Concavity between exact solutions for a cosine potential between two walls

(a) A particle on 0 < θ < π, with ψ = 0 at both ends, has H = −d²/dθ² + V with V = −1/32 − cos θ − (1/32) cos 2θ (ħ²/2m = 1). E₀ is its lowest energy. Enclose E₀ using nearby potentials whose lowest states are known in closed form.
(b) As in (a), with V = −1/8 − 2 cos θ − (1/8) cos 2θ.
(c) As in (a), with V = −2 − 8 cos θ − 2 cos 2θ.

Bounds, including those on roots, are rounded outwards (lower ones down, upper ones up). Gaps and percentages come from the rounded numbers as printed.

(a) Writing ψ = f(θ) sin θ turns H into −∇² + V on f, where ∇²f = f″ + 2f′ cot θ, with weight sin²θ, and V gains the constant 1. With c = cos θ ∈ [−1, 1] and the constant 1 included, V = −c²/16 − c + 1.

Let λ be the coefficient of c in V, here −1. The lowest level E(λ) is a minimum of linear functions, so it is concave. With φ = e^(c/4),
  Hφ = [(λ + 3/4)c + 15/16]φ
  H(cφ) = [(λ + 5/4)c² + 63c/16 − 1/2]φ
  H(c²φ) = [(λ + 7/4)c³ + 143c²/16 − c − 2]φ
At λ = −N/2 − 3/4, H keeps polynomials of degree N in c, times φ. The N + 1 eigenfunctions so found have at most N nodes in 0 < θ < π, so they are the lowest.

N = 0, λ = −3/4: E = 15/16.

N = 1, λ = −5/4: the matrix [[15/16, −1/2], [−1/2, 63/16]] has the characteristic polynomial E² − 39E/8 + 881/256, with lowest root 39/16 − √10/2, between 0.8563 and 0.8564.

N = 2, λ = −7/4: the matrix [[15/16, −1/2, −2], [−1, 63/16, −1], [0, −1/2, 143/16]] has the characteristic polynomial E³ − 221E²/16 + 11843E/256 − 110815/4096, with lowest root between 0.7392 and 0.7393.

The chord from N = 0 to 1 lies under the curve, so E₀ ≥ (1/2)(0.9375) + (1/2)(0.8563) ≥ 0.8969. The chord from N = 2 to 1, continued, lies over it: E₀ ≤ (3/2)(0.8564) − (1/2)(0.7392) ≤ 0.915.

A trial state does better. Take f = 1 + c/3 + c²/15, so that f′ = (−2c/15 − 1/3) sin θ. Averaging over the normalized measure, ⟨cⁿ⁺²⟩/⟨cⁿ⟩ = (n + 1)/(n + 4) and odd moments vanish, so ⟨c²⟩ = 1/4, ⟨c⁴⟩ = 1/8 and ⟨c⁶⟩ = 5/64. Then
  norm = ⟨c⁴/225 + 2c³/45 + 11c²/45 + 2c/3 + 1⟩ = 1/1800 + 11/180 + 1 = 637/600
  kinetic = ⟨−4c⁴/225 − 4c³/45 − 7c²/75 + 4c/45 + 1/9⟩ = −1/450 − 7/300 + 1/9 = 77/900
  potential = ⟨−c⁶/3600 − 13c⁵/1800 − 199c⁴/3600 − 29c³/120 − 349c²/720 − c/3 + 1⟩ = −1/46080 − 199/28800 − 349/2880 + 1 = 66961/76800
and E₀ ≤ (77/900 + 66961/76800)/(637/600) < 0.90184.

So 0.89690 ≤ E₀ ≤ 0.90184, a gap of 0.25% of the zero-point energy (1.96). Numerically (uncertified) E₀ ≈ 0.901677. On the same scale the lower bound misses it by 0.24%, and the upper bounds 0.91500 and 0.90184 by 0.68% and 0.0083%.

(b) With c = cos θ ∈ [−1, 1] and the constant 1 included, V = −c²/4 − 2c + 1.

Let λ be the coefficient of c in V, here −2. With φ = e^(c/2),
  Hφ = [(λ + 3/2)c + 3/4]φ
  H(cφ) = [(λ + 5/2)c² + 15c/4 − 1]φ
  H(c²φ) = [(λ + 7/2)c³ + 35c²/4 − 2c − 2]φ
At λ = −N − 3/2, H keeps polynomials of degree N in c, times φ.

N = 0, λ = −3/2: E = 3/4.

N = 1, λ = −5/2: the matrix [[3/4, −1], [−1, 15/4]] has the characteristic polynomial E² − 9E/2 + 29/16, with lowest root 9/4 − √13/2, between 0.4472 and 0.4473.

N = 2, λ = −7/2: the matrix [[3/4, −1, −2], [−2, 15/4, −2], [0, −1, 35/4]] has the characteristic polynomial E³ − 53E²/4 + 611E/16 − 103/64, with lowest root between 0.0427 and 0.0428.

The chord from N = 0 to 1 lies under the curve, so E₀ ≥ (1/2)(0.75) + (1/2)(0.4472) ≥ 0.5986. The chord from N = 2 to 1, continued, lies over it: E₀ ≤ (3/2)(0.4473) − (1/2)(0.0427) ≤ 0.6496.

A trial state does better. Take f = 1 + 2c/3 + c²/6, so that f′ = (−c/3 − 2/3) sin θ. Averaging over the normalized measure, ⟨cⁿ⁺²⟩/⟨cⁿ⟩ = (n + 1)/(n + 4) and odd moments vanish, so ⟨c²⟩ = 1/4, ⟨c⁴⟩ = 1/8 and ⟨c⁶⟩ = 5/64. Then
  norm = ⟨c⁴/36 + 2c³/9 + 7c²/9 + 4c/3 + 1⟩ = 1/288 + 7/36 + 1 = 115/96
  kinetic = ⟨−c⁴/9 − 4c³/9 − c²/3 + 4c/9 + 4/9⟩ = −1/72 − 1/12 + 4/9 = 25/72
  potential = ⟨−c⁶/144 − c⁵/9 − 11c⁴/18 − 5c³/3 − 77c²/36 − 2c/3 + 1⟩ = −5/9216 − 11/144 − 77/144 + 1 = 1193/3072
and E₀ ≤ (25/72 + 1193/3072)/(115/96) = 6779/11040 < 0.61404.

So 0.59860 ≤ E₀ ≤ 0.61404, a gap of 0.54% of the zero-point energy (2.86). Numerically (uncertified) E₀ ≈ 0.613475. On the same scale the lower bound misses it by 0.52%, and the upper bounds 0.64960 and 0.61404 by 1.3% and 0.020%.

(c) With c = cos θ ∈ [−1, 1] and the constant 1 included, V = −4c² − 8c + 1.

Let λ be the coefficient of c in V, here −8. With φ = e^(2c),
  Hφ = [(λ + 6)c − 3]φ
  H(cφ) = [(λ + 10)c² − 4]φ
  H(c²φ) = [(λ + 14)c³ + 5c² − 8c − 2]φ
At λ = −4N − 6, H keeps polynomials of degree N in c, times φ.

N = 0, λ = −6: E = −3.

N = 1, λ = −10: the matrix [[−3, −4], [−4, 0]] has the characteristic polynomial E² + 3E − 16, with lowest root −3/2 − √73/2, between −5.7721 and −5.772.

N = 2, λ = −14: the matrix [[−3, −4, −2], [−8, 0, −8], [0, −4, 5]] has the characteristic polynomial E³ − 2E² − 79E + 128, with lowest root between −8.7295 and −8.7294.

The chord from N = 0 to 1 lies under the curve, so E₀ ≥ (1/2)(−3) + (1/2)(−5.7721) ≥ −4.3861. The chord from N = 2 to 1, continued, lies over it: E₀ ≤ (3/2)(−5.772) − (1/2)(−8.7295) ≤ −4.2932.

A rough trial state does no better. Take f = 1 + 3c + 3c², so that f′ = (−6c − 3) sin θ. Averaging over the normalized measure, ⟨cⁿ⁺²⟩/⟨cⁿ⟩ = (n + 1)/(n + 4) and odd moments vanish, so ⟨c²⟩ = 1/4, ⟨c⁴⟩ = 1/8 and ⟨c⁶⟩ = 5/64. Then
  norm = ⟨9c⁴ + 18c³ + 15c² + 6c + 1⟩ = 9/8 + 15/4 + 1 = 47/8
  kinetic = ⟨−36c⁴ − 36c³ + 27c² + 36c + 9⟩ = −9/2 + 27/4 + 9 = 45/4
  potential = ⟨−36c⁶ − 144c⁵ − 195c⁴ − 126c³ − 37c² − 2c + 1⟩ = −45/16 − 195/8 − 37/4 + 1 = −567/16
and E₀ ≤ (45/4 − 567/16)/(47/8) = −387/94 < −4.1170.

So −4.3861 ≤ E₀ ≤ −4.2932, a gap of 1.2% of the zero-point energy (7.64). Numerically (uncertified) E₀ ≈ −4.35539. On the same scale the lower bound misses it by 0.40%, and the upper bounds −4.2932 and −4.1170 by 0.81% and 3.1%.